Onsager's bound for 30 ions in an anisotropic harmonic trap

30 classical point ions move in three dimensions, each of charge q = 1. A pair at distance r has the energy qq′/r, and the trap gives each particle (x² + y² + 4z²)/2. Enclose the lowest energy E₀.

Bounds are rounded outwards (lower ones down, upper ones up), and the balanced spring constants down. Gaps come from the printed bounds.

Onsager's idea is to smear each charge over a ball of radius a. By Newton's theorem that can only lower the repulsions, and it adds the self-energy 3q²/(5a). The result is a charged fluid, whose energy is convex in its density, so it can't lie below the fluid's equilibrium.

The fluid. A uniform ellipsoid with charge Q = 30 cancels the trap if its semi-axes have the product 3Q/6 = 15 and its depolarizing factors are 1/6, 1/6 and 2/3. The semi-axes X, Y, Z = 3.71132, 3.71132, 1.08903 balance spring constants of 0.99998, 0.99998, 3.99994, just below the true ones, which keeps the bound valid. Its energy is 0.9Q² R_F(X², Y², Z²) = 810 × 0.3587933 ≈ 290.6226, with Carlson's elliptic integral.

Smearing also raises a particle's trap energy by (3/5)qa². The two costs are least at a³ = (1/2)q, when the ball has the fluid's density, and then total 0.9q²/a. So a = 0.7937, and with the unrounded a each particle costs 1.133929. Subtracting 34.0179 gives E₀ ≥ 256.604.

The best of 300 numerical descents gives 256.604 ≤ E₀ ≤ 257.431. Smearing adds 3.780 to each of its second moments Σqx², which the table compares with the fluid's.
axis | fluid's edge | farthest particle | fluid's moment | crystal's | smeared crystal's
x | 3.71 | 2.86 | 82.64 | 77.84 | 81.62
y | 3.71 | 2.95 | 82.64 | 78.17 | 81.95
z | 1.09 | 0.54 | 7.116 | 3.903 | 7.683

Overlapping balls account for 12.7% of the gap (uncertified, from unrounded values): 71 pairs within 1.59, the closest at 1.24. The rest is the smeared crystal's energy above the fluid's. Relative to the correlation energy, 33.19, by which the crystal undercuts the 290.6226 of the fluid, the gap is 2.5%. Other shapes, each at its best size, do no better:
smearing | lower bound | gap
hollow spheres | 254.90 | 7.6%
Gaussian clouds | 255.45 | 6.0%

By the virial theorem the trap holds a third of E₀, so in any ground state its energy is between 85.534 and 85.811.